Bounds on the addition energy of an eight-site piece of the triangular lattice in the Hubbard model

The sites, with one orbital each, lie on a triangular grid:

   1       2
 3   4   5   6
   7       8

The 11 nearest-neighbour bonds are 3–4–5–6, 1–3, 1–4, 2–5, 2–6, 3–7, 4–7, 5–8 and 6–8. The Hamiltonian is H = −t Σ hᵢⱼ + U Σ nᵢ↑nᵢ↓, where hᵢⱼ = Σσ (c†ᵢσ cⱼσ + h.c.) hops along a bond. Here t = 1 and U = 12, so energies are in units of t.

E(N) is the lowest energy of this finite lattice model with N electrons and any spin. We bound Δ = E(10) + E(8) − 2E(9).

Bounds are rounded outwards (lower ones down, upper ones up). Differences and percentages come from the printed numbers.

The one-electron levels are −2.9354, −2.3028, 0 (twice), 0.4626, 1.3028, 1.4728 and 2, so nine free electrons leave an open shell, with one in the orbital at 0.4626. Site by site, the frontier orbital is (0.15, 0.15, 0.44, −0.51, −0.51, 0.44, 0.15, 0.15) at 0.4626.

energy | N = 8 | N = 9 | N = 10 | second difference
free electrons | −10.4764 | −10.0138 | −9.5512 | 0.0000
least interaction energy | 0 | 12 | 24 | 0
best determinant found (upper bounds) | −1.487 | 8.600 | 18.727 | 0.040
Lanczos vector (upper bounds) | −2.016 | 8.151 | 18.457 | 0.139

The Lanczos vectors have spins 0, 1/2 and 0. To prove Δ > 0, lower bounds on E(8) and E(10) must add up to more than 2×(8.151) = 16.302. For each N we minimize ⟨H⟩ over moments for which ⟨A†B⟩ is a positive semidefinite matrix and ⟨A†(Σnᵢ − N)⟩ = 0, averaging over the eight permutations of the sites that preserve H, and verify the dual solution in interval arithmetic. For N = 9 every multiplet has a member with total Sᶻ = ½, so that is fixed too. At odd N, operators that lead to an impossible sector are set to annihilate the state. Rung 0 draws A and B from 1, cᵢσ, nᵢ, nᵢ↑nᵢ↓, cᵢ↑cᵢ↓ and the spins Sᵢ, and each later rung adds a family, all together with adjoints, spin-rotated images and i ↔ j.

rung | added | most moments | seconds | E(8) ≥ | E(9) ≥ | E(10) ≥ | Δ ≥ | Δ ≤
0 | – | 127 | 0.1 | −9.790 | 2.210 | 14.448 | −11.644 | 12.021
1 | nᵢ↓cᵢ↑ on the 8 sites | 179 | 0.2 | −3.217 | 5.871 | 17.126 | −2.393 | 4.699
2 | Sᶻᵢcⱼ↑ + S⁻ᵢcⱼ↓ on the 11 bonds | 412 | 0.4 | −2.242 | 7.331 | 18.098 | −0.446 | 1.779
3 | Sᶻᵢcₖ↑ + S⁻ᵢcₖ↓ on the 8 pairs i, k two bonds apart | 685 | 1 | −2.054 | 7.442 | 18.152 | −0.204 | 1.557
4 | Sᶻᵢ(nⱼ↓ − ½)cⱼ↑ + S⁻ᵢ(nⱼ↑ − ½)cⱼ↓ on the 11 bonds | 1092 | 2.5 | −2.030 | 7.712 | 18.316 | −0.016 | 1.017
5 | c†ᵢσ cⱼσ′ and cᵢσ cⱼσ′ on the 11 bonds | 1330 | 3.5 | −2.028 | 7.766 | 18.346 | 0.016 | 0.909
6 | three-site density matrices, ρ ⪰ 0 on the 14 connected triples | 1693 | 5.6 | −2.022 | 7.887 | 18.398 | 0.074 | 0.667
7 | nᵢcⱼ↑ on the 11 bonds | 2099 | 11 | −2.020 | 7.921 | 18.414 | 0.092 | 0.599
8 | the spin-½ parts of c†cc, one factor per site, on the 14 connected triples | 4311 | 74 | −2.018 | 7.955 | 18.435 | 0.115 | 0.531

Rung 5 is the first to prove Δ > 0. By the last, nine electrons are favoured over both 8 and 10 for every chemical potential between 8.151 + 2.018 = 10.169 and 18.435 − 8.151 = 10.284. Rung 6 shows that the determinants' 0.040 is too low. The last brackets on the three energies are 0.002, 0.196 and 0.022 wide, which makes that on Δ 0.416 wide, or 299% of the trial states' |Δ|.

Rung 7 gives these bounds when it is told less about the sector.

rung 7 with | E(8) ≥ | E(9) ≥ | E(10) ≥ | Δ ≥ | Δ ≤
no condition on Sᶻ | −2.020 | 7.910 | 18.414 | 0.092 | 0.621
only ⟨Σnᵢ⟩ = N | −2.020 | 7.909 | 18.414 | 0.092 | 0.623

These are some of the last rung's uncertified moments, with the symmetry-averaged trial states' in brackets.

moment | N = 8 | N = 9 | N = 10
⟨n₁⟩ | 0.995 (0.995) | 1.100 (1.098) | 1.222 (1.223)
⟨n₃⟩ | 1.004 (1.004) | 1.121 (1.120) | 1.281 (1.282)
⟨n₄⟩ | 1.006 (1.006) | 1.179 (1.184) | 1.275 (1.272)
Σ⟨nᵢ↑nᵢ↓⟩ | 0.153 (0.152) | 1.094 (1.101) | 2.060 (2.062)

Around other electron numbers, rung 7 gives:

N | E(N) ≥ | E(N) ≤ | Δ ≥ | trial Δ | Δ ≤
5 | −7.207 | −7.172 | – | – | –
6 | −6.338 | −6.325 | 0.944 | 1.010 | 1.036
7 | −4.499 | −4.468 | 0.578 | 0.595 | 0.657
8 | −2.020 | −2.016 | 7.454 | 7.715 | 7.723
9 | 7.921 | 8.151 | 0.092 | 0.139 | 0.599
10 | 18.414 | 18.457 | 1.228 | 1.510 | 1.596
11 | 30.221 | 30.273 | 0.299 | 0.377 | 0.481
12 | 42.431 | 42.466 | 0.509 | 0.566 | 0.636
13 | 55.220 | 55.225 | – | – | –